Lower bounds from spin-reflection positivity for a ring of 8 sites in the Hubbard model

The eight sites have one orbital each, and the eight bonds are 1–2–…–8 and 1–8. The Hamiltonian is H = −t Σ hᵢⱼ + U Σ nᵢ↑nᵢ↓, where hᵢⱼ = Σσ (c†ᵢσ cⱼσ + h.c.) hops along a bond. Here t = 1 and U = 2, so energies are in units of t.

E(M) is the lowest energy of this finite lattice model with eight electrons and Sᶻ = M, that is, with total spin at least M. We certify these energies and the spin gap.

Bounds are rounded outwards (lower ones down, upper ones up), unless marked ≈. Differences and percentages come from the printed numbers, and errors marked < are rounded up.

Sites 1, 3, 5 and 7 form one sublattice, against four in the other, and we start from half the difference, M = 0. Exchange particles and holes for the down spins, with a sign on one sublattice. A state becomes a 70×70 matrix W, indexed by the occupations a of four up electrons and b of four down holes. H acts as L(W) = TW + WT + D∘W, where T is the spinless hopping, ∘ multiplies entries, and D(a, b) = 8 − 2a·b. The cross term is minus a Gram matrix.

Replacing a Hermitian W by |W| can't raise that term and changes no other, so some lowest state has W₀ ⪰ 0 (Lieb). If W ≻ 0 and L(W) ⪰ eW, then E(0) tr(W₀W) = tr(W₀L(W)) ≥ e tr(W₀W). This matrix form of Barta's bound needs only 70×70 factorizations for 4,900 amplitudes. The one-electron levels are ±2, ±1.414 (twice) and 0 (twice). W = 1 has L(W) = 2T, so the lowest four give e ≈ 2×(−4.828) = −9.656. The best determinant found gives −6.12661 and a converged Lanczos vector −6.56819. Errors below are measured from the latter, as shares of the correlation energy between the two, 0.44158.

The matrix exp(−βT) is a projected spin-density-wave state, and multiplying its entries by exp(−gD), a Gutzwiller factor, keeps it positive. With tr W² = 1 and δ = 10⁻⁷ added to the diagonal, the largest e and the Rayleigh quotient bracket E(0) (a dash is below −100):

β | g = 0 | g = 0.05 | g = 0.1 | g = 0.2 | g = 0.3
0.3 | [−7.8, −4.2] | [−7.9, −4.0] | [−8.0, −3.7] | [−8.2, −3.1] | [−8.4, −2.7]
0.5 | [−7.10, −5.63] | [−7.21, −5.4] | [−7.34, −5.2] | [−7.7, −4.6] | [−7.9, −4.0]
0.7 | [−13.8, −6.16] | [−7.17, −6.10] | [−7.00, −5.98] | [−7.25, −5.57] | [−7.52, −5.0]
1.5 | [–, −6.14] | [−36, −6.35] | [−14.4, −6.484] | [−6.89, −6.505] | [−7.06, −6.25]
3 | [–, −5.93] | [−49, −6.20] | [−24, −6.38] | [−14.6, −6.526] | [−11.3, −6.37]
10 | [–, −5.90] | [−57, −6.17] | [−31, −6.36] | [−18, −6.517] | [−12.6, −6.37]

The best lower bound here, at β = 1.5 and g = 0.2, errs by 73%, and the best upper bound, at β = 3 and g = 0.2, by 9.6%. The latter state's own lower bound is worse than that of W = 1. Lanczos vectors grown from W = 1 needn't be positive, so δ is tuned for their lower bounds.

steps | least eigenvalue of W | δ | E(0) ≥ | error | E(0) ≤ | error
4 | −0.02 | 0.1 | −7.25 | 154% | −5.981 | 133%
8 | −0.002 | 0.03 | −6.73 | 37% | −6.5613 | 1.6%
12 | 5×10⁻⁴ | 0.001 | −6.5776 | 2.1% | −6.56817 | 0.0045%
16 | 5×10⁻⁴ | 3×10⁻⁵ | −6.56845 | 0.059% | −6.56819 | <0.003%

After 33 Lanczos steps, W's eigenvalues begin 0.668, 0.668, 0.122, 0.122 and 0.122. With δ = 10⁻⁷ it proves −6.56820 ≤ E(0) ≤ −6.56819, in 0.01 s. Other sectors go the same way.

M | size of W | free electrons | E(M) ≥ | E(M) ≤ | E(M) − E(M − 1)
0 | 70 | −9.656 | −6.5682 | −6.5681 | –
1 | 56 | −9.656 | −6.4097 | −6.4096 | [0.1584, 0.1586]
2 | 28 | −6.828 | −4.5502 | −4.5501 | [1.8594, 1.8596]
3 | 8 | −4.000 | −2.5066 | −2.5065 | [2.0435, 2.0437]
4 | 1 | 0.000 | 0.0000 | 0.0000 | [2.5065, 2.5066]

So the ground state is a singlet, and the lowest state of higher spin is 0.1584 to 0.1586 above it, against 0.000 for free electrons.